Three spinless fermions in a tilted box with a barrier, in one dimension

Three spinless fermions (ħ = m = 1) move in the continuum between hard walls at x = ±8, in the potential v(x) = 0.1x + χ[0.25, 0.75], where χ is 1 on its interval and 0 elsewhere. They have the Gaussian repulsion w(r) = 2 exp(−4r²). E is the lowest level, and E′ the second level.

Bounds, including those on one-particle levels and Onsager's cost, are rounded outwards (lower ones down, upper ones up). Gaps come from the printed numbers.

The lowest one-particle levels are:
orbital | free wavenumber | energy to first order in v | certified at least
1 | (1/16)π | 0.0193 + 0.0619 | −0.4002
2 | (1/8)π | 0.0771 + 0.0026 | −0.0945
3 | (3/16)π | 0.1735 + 0.0569 | 0.2035
4 | (1/4)π | 0.3084 + 0.0097 | 0.3955
5 | (5/16)π | 0.4819 + 0.0479 | 0.6079
Dropping w gives E ≥ −0.4002 − 0.0945 + 0.2035 = −0.2912.

Onsager: w is positive definite, so the three particles with countercharges 0.3, 0.2 and 0.2 at −6.5, −4 and −1 have energy ≥ 0, self-terms included. In place of their repulsion, v gains 0.3w(|x + 6.5|) + 0.2w(|x + 4|) + 0.2w(|x + 1|), at a cost of ½(3 + 0.3² + 0.2² + 0.2²)w(0) + 0.06w(2.5) + 0.04w(3) + 0.06w(5.5) ≤ 3.171. The new levels give E ≥ −0.228 + 0.049 + 0.346 − 3.171 = −3.004, worse than dropping w.

A preliminary trial state gives E ≤ −0.25. Bazley's inequality w ≥ P[P(w + c)⁻¹P]⁻¹P − c holds for any projection P and shift c > 0. If P keeps the orbital products with energy under the cutoff −0.25 + 3c, all others stay at or above −0.25, and a finite matrix gives the bound. Projected singly, the pairs in the orbitals (1,2,3), even or odd under exchange, would trade means for harmonic means:
pair | number | ⟨w⟩ | 1/⟨1/(w + 0.1)⟩ − 0.1
(1,2) odd | 1 | 0.1749 − 0.1634 ≈ 0.0115 | 0.0025
(1,3) odd | 1 | 0.144 − 0.130 ≈ 0.014 | 0.003
(2,3) odd | 1 | 0.171 − 0.156 ≈ 0.015 | 0.003
First order is about −0.2912 + 0.0115 + 0.014 + 0.015 ≈ −0.251. The cutoff 0.05 keeps two states and gives −0.283. The best trial state's main configurations in the first eight orbitals have these uncertified weights.
orbitals | energy | in that matrix's lowest state | in the best trial state
(1,2,3) | −0.4002 − 0.0945 + 0.2035 = −0.2912 | 0.9998 | 0.9935
(1,2,4) | −0.4002 − 0.0945 + 0.3955 = −0.0992 | 0.0002 | 0.0043
(1,2,5) | −0.4002 − 0.0945 + 0.6079 = 0.1132 | left out | 0.0007
(1,3,5) | −0.4002 + 0.2035 + 0.6079 = 0.4112 | left out | 0.0002
all others | – | under 0.0005 | 0.0013

Rayleigh–Ritz gives upper bounds, and gaps are relative to w's effect, 0.0359.
c | cutoff | states | lower | upper | gap | time
0.1 | 0.05 | 2 | −0.283 | −0.251 | 89% | 70 ms
0.2 | 0.35 | 5 | −0.278 | −0.251 | 75% | 80 ms
0.5 | 1.25 | 23 | −0.271 | −0.252 | 53% | 90 ms
1 | 2.75 | 89 | −0.265 | −0.253 | 33% | 0.11 s
2 | 5.75 | 317 | −0.2600 | −0.2544 | 16% | 0.21 s
5 | 14.75 | 1493 | −0.2565 | −0.2553 | 3.3% | 2.7 s
At the fixed cutoff 5.75, c = 0.1 gives −0.2769, c = 1 gives −0.2632, c = 2 gives −0.2600 and c = 2.2 gives only the omitted states' 5.75 − 3 × 2.2 = −0.85. Altogether −0.2565 ≤ E ≤ −0.2553.

The same method encloses the other states.
state | bound without w | main orbitals and weight | lower | upper | minus E
second level | −0.0992 | (1,2,4), 99% | −0.08163 | −0.08107 | [0.17367, 0.17543]
third level | 0.1132 | (1,2,5), 98% | 0.1479 | 0.1490 | [0.4032, 0.4055]

Other repulsions give:
w | E | E′ − E
0.2 exp(−4r²) | [−0.28710, −0.28702] | [0.18989, 0.19001]
0.5 exp(−4r²) | [−0.28148, −0.28118] | [0.18687, 0.18733]
exp(−4r²) | [−0.27289, −0.27191] | [0.18192, 0.18341]
3 exp(−4r²) | [−0.2454, −0.2398] | [0.1638, 0.1724]